Proving Temple's hypothesis for ¹A₁, ³B₂ and ¹B₂ in Be₂H⁷⁺ (isosceles triangle with apex angle 150°, R = 0.8 bohr)

Two electrons move in the continuum around fixed nuclei: Be(1) and Be(2) are each a distance R from H, at an angle of 150°, where R = 0.8. In atomic units Ĥ = h₁ + h₂ + 1/r₁₂, with h = −∇²/2 − 4/r_Be(1) − 1/r_H − 4/r_Be(2). Energies omit the nuclear repulsion, 2·4/0.8 + 16/1.5455 ≈ 20.353. The point group is C2v, with Be(1) at (0, 0.77, −0.02), H at (0, 0, 0.18) and Be(2) at (0, −0.77, −0.02). In each of the sectors ¹A₁ (totally symmetric), ³B₂ (transforming like y) and ¹B₂, the levels are E₀ ≤ E₁ ≤ …, with each multiplet counted once. How much repulsion must a bound on E₁ keep for Temple's inequality to bound E₀?

Bounds are rounded outwards (lower ones and ρ down, upper ones up). Gaps and widths come from the printed numbers, and the gaps are rounded up.

For a normalized ψ of K symmetrized correlated Gaussians, λ = ⟨Ĥ⟩ is an upper bound and r = (Ĥ − λ)ψ is the residual. If λ < ρ ≤ E₁, then (Ĥ − E₀)(Ĥ − ρ) ≥ 0, which gives Temple's E₀ ≥ λ − ‖r‖²/(ρ − λ). Even with half its kinetic energy, h is certified to stay above −23. So with T the electrons' kinetic energy and any s > 0, Ĥ + c ≥ (T + s)/2 for c = 46 + s/2. Dividing the product by Ĥ + c discounts the residual's short wavelengths, and gives the weighted bound E₀ ≥ λ − μ(ρ + c)/(ρ − λ) for a certified μ ≥ 2⟨r|(T + s)⁻¹|r⟩. Both norms are rounded up far enough to cover the rounding of λ.

The states of h below −2.96 are counted by the eigenvalues above 1 of its Birman–Schwinger kernel. Expanding that in 1518 Sturmians, with a bound on the rest, shows that eigenvalue number 16 is at most 0.969, so there are only 15: 7×a₁ + 4×b₂ + 3×b₁ + a₂. Gaussian orbitals |i⟩ approximate those, and 2×a₁ + 3×b₂ + a₂ + b₁ more, marked °, allow for correlation. Bounds on their residuals prove h ≥ Σ eᵢ|i⟩⟨i| − 2.96(1 − P), where P projects on all 22. These are the main ones used below, with their radius about the centre of charge, their mean inverse distance from each kind of centre (which shows where they sit) and their e:

orbital | √⟨r²⟩ | ⟨1/r_Be(1)⟩ | ⟨1/r_H⟩ | e
1a₁ | 0.813 | 2.22 | 1.45 | −12.146
1b₂ | 0.861 | 2.40 | 1.26 | −11.713
2a₁ | 0.827 | 1.39 | 2.01 | −6.780
3a₁ | 1.09 | 0.97 | 1.10 | −5.757
4a₁ | 1.6 | 0.82 | 0.83 | −4.713
2b₂ | 1.4 | 0.93 | 0.89 | −4.484
3b₂ | 1.7 | 0.84 | 0.69 | −4.287
6a₁ | 2.0 | 0.67 | 0.79 | −3.223
4b₂ | 1.6 | 0.87 | 0.81 | −3.108
6b₂° | 1.6 | 1.42 | 0.98 | −1.696
7b₂° | 1.3 | 2.08 | 1.25 | −0.845

Without repulsion a configuration has its bare energy, the sum of its e. A state with an electron outside P is only known to lie above −12.146 − 2.96 = −15.106, a ceiling on every bound from these orbitals. Bazley's projection restores part of the repulsion: by Cauchy–Schwarz, 1/r₁₂ is at least the operator that is (Q r₁₂ Q)⁻¹ on a set Q of configurations and 0 elsewhere, so that replacement lowers every level. A bound is set either by an eigenvalue of the matrix inside Q or by something left outside. Q starts from the lowest two configurations. Each later step adds the lowest one outside if that holds the bound down, and otherwise the one that gains most at that step. The first few give a certificate: with their bare energies D on a diagonal and a rounded matrix M ≥ Q r₁₂ Q, completing squares in D + M⁻¹ − x leaves as many negative ones as there are eigenvalues below x. That is done with the exact M⁻¹ and shown rounded, without terms under 0.0005, and rounding M and x can leave it a little below the table's row for the same configurations. The conclusions use each table's last row, and not these short certificates. Each table also shows how far below λ the two bounds on E₀ fall with that ρ, rounded up.

¹A₁ has 9·10/2 (a₁⊗a₁) + 7·8/2 (b₂⊗b₂) + 4·5/2 (b₁⊗b₁) + 2·3/2 (a₂⊗a₂) = 86 configurations. With K = 256 (86 s), λ = −23.2623610, ‖r‖² = 0.997, s = 10, c = 51 and μ = 2.20×10⁻⁶.

added to Q | its bare energy | ρ set by | ρ | ρ − λ | Temple gap | weighted gap
nothing |  | (1b₂)² | −23.426 | −0.1636390 | no bound | no bound
(1a₁)² | −12.146 − 12.146 = −24.292 | Q's matrix | −23.305 | −0.0426390 | no bound | no bound
(1b₂)² | −11.713 − 11.713 = −23.426 | Q's matrix | −21.924 | 1.3383610 | 0.745 | 0.0000478
1a₁ 2a₁ | −12.146 − 6.780 = −18.926 | Q's matrix | −21.869 | 1.3933610 | 0.716 | 0.0000460
1b₂ 3b₂ | −11.713 − 4.287 = −16.000 | Q's matrix | −21.852 | 1.4103610 | 0.707 | 0.0000455
1a₁ 4a₁ | −12.146 − 4.713 = −16.859 | Q's matrix | −21.835 | 1.4273610 | 0.699 | 0.0000450
1b₂ 6b₂° | −11.713 − 1.696 = −13.409 | Q's matrix | −21.817 | 1.4453610 | 0.690 | 0.0000445
all 86 |  | Q's matrix | −21.658 | 1.6043610 | 0.622 | 0.0000403

In this order it takes two configurations to lift ρ above λ. For the first three, with x = −21.873:

rows of M | rows of M⁻¹, to four decimals | diagonal of D + M⁻¹ − x
1.014  −0.479  0.088 | 1.2574  0.5824  0.0452 | −1.1616
−0.479  1.055  −0.269 | 0.5824  1.2860  0.2892 | −0.2670
0.088  −0.269  1.019 | 0.0452  0.2892  1.0538 | 4.0008

The quadratic form is about 4.001(v₃ + 0.011v₁ + 0.072v₂)² − 1.162(v₁ − 0.498v₂)² + 0.0007v₂². Outside Q nothing is below 1a₁ 3a₁ at −17.903, so E₁ ≥ −21.873, against the table's −21.869.

³B₂ has 9·7 (a₁⊗b₂) + 4·2 (b₁⊗a₂) = 71 configurations. With K = 128 (25 s), λ = −23.1493665, ‖r‖² = 1.45, s = 10, c = 51 and μ = 6.17×10⁻⁶.

added to Q | its bare energy | ρ set by | ρ | ρ − λ | Temple gap | weighted gap
nothing |  | 1b₂ 2a₁ | −18.493 | 4.6563665 | 0.312 | 0.0000431
1a₁ 1b₂ | −12.146 − 11.713 = −23.859 | 1b₂ 2a₁ | −18.493 | 4.6563665 | 0.312 | 0.0000431
1b₂ 2a₁ | −11.713 − 6.780 = −18.493 | Q's matrix | −17.608 | 5.5413665 | 0.262 | 0.0000372
1a₁ 4b₂ | −12.146 − 3.108 = −15.254 | Q's matrix | −17.596 | 5.5533665 | 0.262 | 0.0000372
2a₁ 3b₂ | −6.780 − 4.287 = −11.067 | Q's matrix | −17.585 | 5.5643665 | 0.261 | 0.0000371
2a₁ 6b₂° | −6.780 − 1.696 = −8.476 | Q's matrix | −17.571 | 5.5783665 | 0.260 | 0.0000370
1a₁ 7b₂° | −12.146 − 0.845 = −12.991 | Q's matrix | −17.560 | 5.5893665 | 0.260 | 0.0000370
all 71 |  | Q's matrix | −17.522 | 5.6273665 | 0.258 | 0.0000368

Dropping the repulsion already gives ρ > λ. For the first three, with x = −17.597:

rows of M | rows of M⁻¹, to four decimals | diagonal of D + M⁻¹ − x
1.516  −0.240  0.068 | 0.6820  0.1375  −0.0124 | −5.5800
−0.240  1.173  −0.189 | 0.1375  0.8964  0.0975 | 0.0004
0.068  −0.189  1.641 | −0.0124  0.0975  0.6211 | 2.9641

The quadratic form is about −5.580(v₁ − 0.025v₂ + 0.002v₃)² + 2.964(v₃ + 0.033v₂)² + 0.0006v₂². Outside Q nothing is below 1b₂ 3a₁ at −17.470, so E₁ ≥ −17.597, against the table's −17.596.

¹B₂ has 9·7 (a₁⊗b₂) + 4·2 (b₁⊗a₂) = 71 configurations. With K = 256 (72 s), λ = −21.5512110, ‖r‖² = 0.895, s = 10, c = 51 and μ = 3.31×10⁻⁶.

added to Q | its bare energy | ρ set by | ρ | ρ − λ | Temple gap | weighted gap
nothing |  | 1b₂ 2a₁ | −18.493 | 3.0582110 | 0.293 | 0.0000352
1a₁ 1b₂ | −12.146 − 11.713 = −23.859 | 1b₂ 2a₁ | −18.493 | 3.0582110 | 0.293 | 0.0000352
1b₂ 2a₁ | −11.713 − 6.780 = −18.493 | 1b₂ 3a₁ | −17.470 | 4.0812110 | 0.220 | 0.0000272
1b₂ 3a₁ | −11.713 − 5.757 = −17.470 | Q's matrix | −17.452 | 4.0992110 | 0.219 | 0.0000271
1a₁ 4b₂ | −12.146 − 3.108 = −15.254 | Q's matrix | −17.424 | 4.1272110 | 0.217 | 0.0000270
1a₁ 7b₂° | −12.146 − 0.845 = −12.991 | Q's matrix | −17.387 | 4.1642110 | 0.215 | 0.0000268
1b₂ 6a₁ | −11.713 − 3.223 = −14.936 | Q's matrix | −17.367 | 4.1842110 | 0.214 | 0.0000267
all 71 |  | Q's matrix | −17.325 | 4.2262110 | 0.212 | 0.0000264

Dropping the repulsion already gives ρ > λ. For the first three, with x = −17.454:

rows of M | rows of M⁻¹, to four decimals | diagonal of D + M⁻¹ − x
0.558  −0.140  −0.024 | 1.8591  0.2595  0.0434 | −4.5459
−0.140  1.010  −0.042 | 0.2595  1.0277  0.0386 | −0.0113
−0.024  −0.042  1.280 | 0.0434  0.0386  0.7833 | 0.7673

The quadratic form is about −4.546(v₁ − 0.057v₂ − 0.010v₃)² + 0.768(v₃ + 0.053v₂)² + 0.0013v₂². Outside Q nothing is below 1a₁ 2b₂ at −16.630, so E₁ ≥ −17.454, against the table's −17.452.

Below, E₀ is enclosed by λ and the smallest gap. Separate Ritz calculations bound E₁ from above. The width of E₀'s enclosure is given relative to the ionization energy (the ion's ground energy, from a separate trial function, less this level's upper bound: −12.141 + 23.262 = 11.121 for ¹A₁, −12.141 + 23.149 = 11.008 for ³B₂, −12.141 + 21.551 = 9.410 for ¹B₂).

sector | leading configurations of E₀ → E₁ (uncertified) | E₀ | width | E₁ | E₁ − E₀
¹A₁ | (1a₁)² (74%) → (1b₂)² (72%) | [−23.2624013, −23.2623610] | 0.00036% | [−21.658, −21.421] | [1.604, 1.842]
³B₂ | 1a₁ 1b₂ (over 99%) → 1b₂ 2a₁ (99%) | [−23.1494033, −23.1493665] | 0.00033% | [−17.522, −17.471] | [5.627, 5.679]
¹B₂ | 1a₁ 1b₂ (98%) → 1b₂ 2a₁ (94%) | [−21.5512374, −21.5512110] | 0.00028% | [−17.325, −17.167] | [4.226, 4.385]

The second Ritz value of ψ's Gaussians, −17.431 in ³B₂ and −17.157 in ¹B₂, is above E₁ and would be a false ρ. The lowest triplet is ³B₂, as the same methods give ³A₁ ≥ −17.938, ³B₁ ≥ −17.067 and ³A₂ ≥ −16.646.